Free fermions in disguise: an open chain of seven spins with multi-spin terms

Each site has a spin ½ with Pauli matrices X, Y, Z, and a string is a product of these. Enclose the lowest eigenvalue E₀ of
  (a) H = −2X₁ − Z₁X₂ − Z₂X₃ − Z₂Z₃X₄ − 2Z₃Z₄X₅ − Z₄Z₅X₆ − 2Z₅Z₆X₇
  (b) H = −X₁ − 2Z₁X₂ − Z₂X₃ − 2Z₂Z₃X₄ − 2Z₃Z₄X₅ − Z₄Z₅X₆ − Z₅Z₆X₇
  (c) H = −2X₁ − 2Z₁X₂ − Z₂X₃ − 2Z₂Z₃X₄ − 2Z₃Z₄X₅ − Z₄Z₅X₆ − Z₅Z₆X₇
  (d) H = −X₁ − Z₁X₂ − 2Z₂X₃ − 3Z₂Z₃X₄ − 2Z₃Z₄X₅ − 2Z₄Z₅X₆ − 2Z₅Z₆X₇

Bounds, including intermediate ones, are rounded outwards (lower ones down, upper ones up). Percentages come from the rounded numbers as printed.

(a) A sum Σ aP of mutually anticommuting strings squares to Σ a², so it is at least −√(Σ a²). Splitting the terms into such groups,
  −2X₁ − Z₁X₂ ≥ −√(4 + 1) = −√5
  −Z₂X₃ − Z₂Z₃X₄ ≥ −√(1 + 1) = −√2
  −2Z₃Z₄X₅ − Z₄Z₅X₆ − 2Z₅Z₆X₇ ≥ −√(4 + 1 + 4) = −3
and E₀ ≥ −3 − √2 − √5 ≥ −6.6503.

Among earlier terms, the j-th anticommutes with just those from number k on, where k = 1, 2, 2, 3, 4, 5 for j = 2 to 7. As k never falls, the anticommutation graph is a unit interval graph, with no claw and no chordless cycle beyond triangles. By the theorem of Fendley and of Elman, Chapman and Flammia, the levels are then all the sums Σ ±ε, where the 1/ε² are the roots of Q(u), the sum over commuting subsets of terms of Π(−u·coefficient²). Let Qⱼ be Q for the first j terms. A subset either omits the j-th term or omits its neighbours. From Q₀ = 1,
  Q₁ = Q₀ − 4uQ₀ = 1 − 4u
  Q₂ = Q₁ − uQ₀ = 1 − 5u
  Q₃ = Q₂ − uQ₁ = 1 − 6u + 4u²
  Q₄ = Q₃ − uQ₁ = 1 − 7u + 8u²
  Q₅ = Q₄ − 4uQ₂ = 1 − 11u + 28u²
  Q₆ = Q₅ − uQ₃ = 1 − 12u + 34u² − 4u³
  Q₇ = Q₆ − 4uQ₄ = 1 − 16u + 62u² − 36u³
So x = ε² is a root of x³ − 16x² + 62x − 36:
  0.83 < ε < 0.84, where it goes from about −0.55 to 0.13
  2.22 < ε < 2.23, where it goes from about 0.64 to −0.38
  3.21 < ε < 3.22, where it goes from about −1.9 to 1.4

Hence E₀ ≥ −0.84 − 2.23 − 3.22 = −6.29 and E₀ ≤ −6.260, with a gap of at least 1.66 to the next distinct level. Numerically (uncertified) E₀ ≈ −6.2802, so the first bound was 5.9% too low.

(b) Grouping the terms,
  −2Z₁X₂ − Z₂X₃ − 2Z₂Z₃X₄ ≥ −√(4 + 1 + 4) = −3
  −2Z₃Z₄X₅ − Z₄Z₅X₆ − Z₅Z₆X₇ ≥ −√(4 + 1 + 1) = −√6
  −X₁ ≥ −1
and E₀ ≥ −4 − √6 ≥ −6.4495.

From Q₀ = 1,
  Q₁ = Q₀ − uQ₀ = 1 − u
  Q₂ = Q₁ − 4uQ₀ = 1 − 5u
  Q₃ = Q₂ − uQ₁ = 1 − 6u + u²
  Q₄ = Q₃ − 4uQ₁ = 1 − 10u + 5u²
  Q₅ = Q₄ − 4uQ₂ = 1 − 14u + 25u²
  Q₆ = Q₅ − uQ₃ = 1 − 15u + 31u² − u³
  Q₇ = Q₆ − uQ₄ = 1 − 16u + 41u² − 6u³
So x = ε² is a root of x³ − 16x² + 41x − 6 = (x − 3)(x² − 13x + 2):
  ε² = 3, so ε = √3
  ε² = 13/2 − √161/2, so 0.394 < ε < 0.395
  ε² = 13/2 + √161/2, so 3.583 < ε < 3.584

Hence E₀ ≥ −0.395 − √3 − 3.584 = −3979/1000 − √3 ≥ −5.712 and E₀ ≤ −5.709, with a gap of at least 0.788 to the next distinct level. Numerically E₀ ≈ −5.7105, so the first bound was 13% too low.

(c) Grouping the terms,
  −2X₁ − 2Z₁X₂ ≥ −√(4 + 4) = −2√2
  −Z₂X₃ − 2Z₂Z₃X₄ − 2Z₃Z₄X₅ ≥ −√(1 + 4 + 4) = −3
  −Z₄Z₅X₆ − Z₅Z₆X₇ ≥ −√(1 + 1) = −√2
and E₀ ≥ −3 − 3√2 ≥ −7.2427.

From Q₀ = 1,
  Q₁ = Q₀ − 4uQ₀ = 1 − 4u
  Q₂ = Q₁ − 4uQ₀ = 1 − 8u
  Q₃ = Q₂ − uQ₁ = 1 − 9u + 4u²
  Q₄ = Q₃ − 4uQ₁ = 1 − 13u + 20u²
  Q₅ = Q₄ − 4uQ₂ = 1 − 17u + 52u²
  Q₆ = Q₅ − uQ₃ = 1 − 18u + 61u² − 4u³
  Q₇ = Q₆ − uQ₄ = 1 − 19u + 74u² − 24u³
So x = ε² is a root of x³ − 19x² + 74x − 24:
  0.59 < ε < 0.6, where it goes from about −0.50 to 0.22
  2.21 < ε < 2.22, where it goes from about 0.70 to −1.1
  3.7 < ε < 3.71, where it goes from about −6.1 to 2.6

Hence E₀ ≥ −0.6 − 2.22 − 3.71 = −6.53 and E₀ ≤ −6.500, with a gap of at least 1.18 to the next distinct level. Numerically E₀ ≈ −6.5179, so the first bound was 11% too low.

(d) Grouping the terms,
  −Z₁X₂ − 2Z₂X₃ − 3Z₂Z₃X₄ ≥ −√(1 + 4 + 9) = −√14
  −2Z₃Z₄X₅ − 2Z₄Z₅X₆ − 2Z₅Z₆X₇ ≥ −√(4 + 4 + 4) = −2√3
  −X₁ ≥ −1
and E₀ ≥ −1 − 2√3 − √14 ≥ −8.2058.

From Q₀ = 1,
  Q₁ = Q₀ − uQ₀ = 1 − u
  Q₂ = Q₁ − uQ₀ = 1 − 2u
  Q₃ = Q₂ − 4uQ₁ = 1 − 6u + 4u²
  Q₄ = Q₃ − 9uQ₁ = 1 − 15u + 13u²
  Q₅ = Q₄ − 4uQ₂ = 1 − 19u + 21u²
  Q₆ = Q₅ − 4uQ₃ = 1 − 23u + 45u² − 16u³
  Q₇ = Q₆ − 4uQ₄ = 1 − 27u + 105u² − 68u³
So x = ε² is a root of x³ − 27x² + 105x − 68:
  0.9 < ε < 0.91, where it goes from about −0.13 to 1.0
  1.93 < ε < 1.94, where it goes from about 0.18 to −2.0
  4.73 < ε < 4.74, where it goes from about −35 to 3.2

Hence E₀ ≥ −0.91 − 1.94 − 4.74 = −7.59 and E₀ ≤ −7.560, with a gap of at least 1.8 to the next distinct level. Numerically E₀ ≈ −7.5712, so the first bound was 8.4% too low.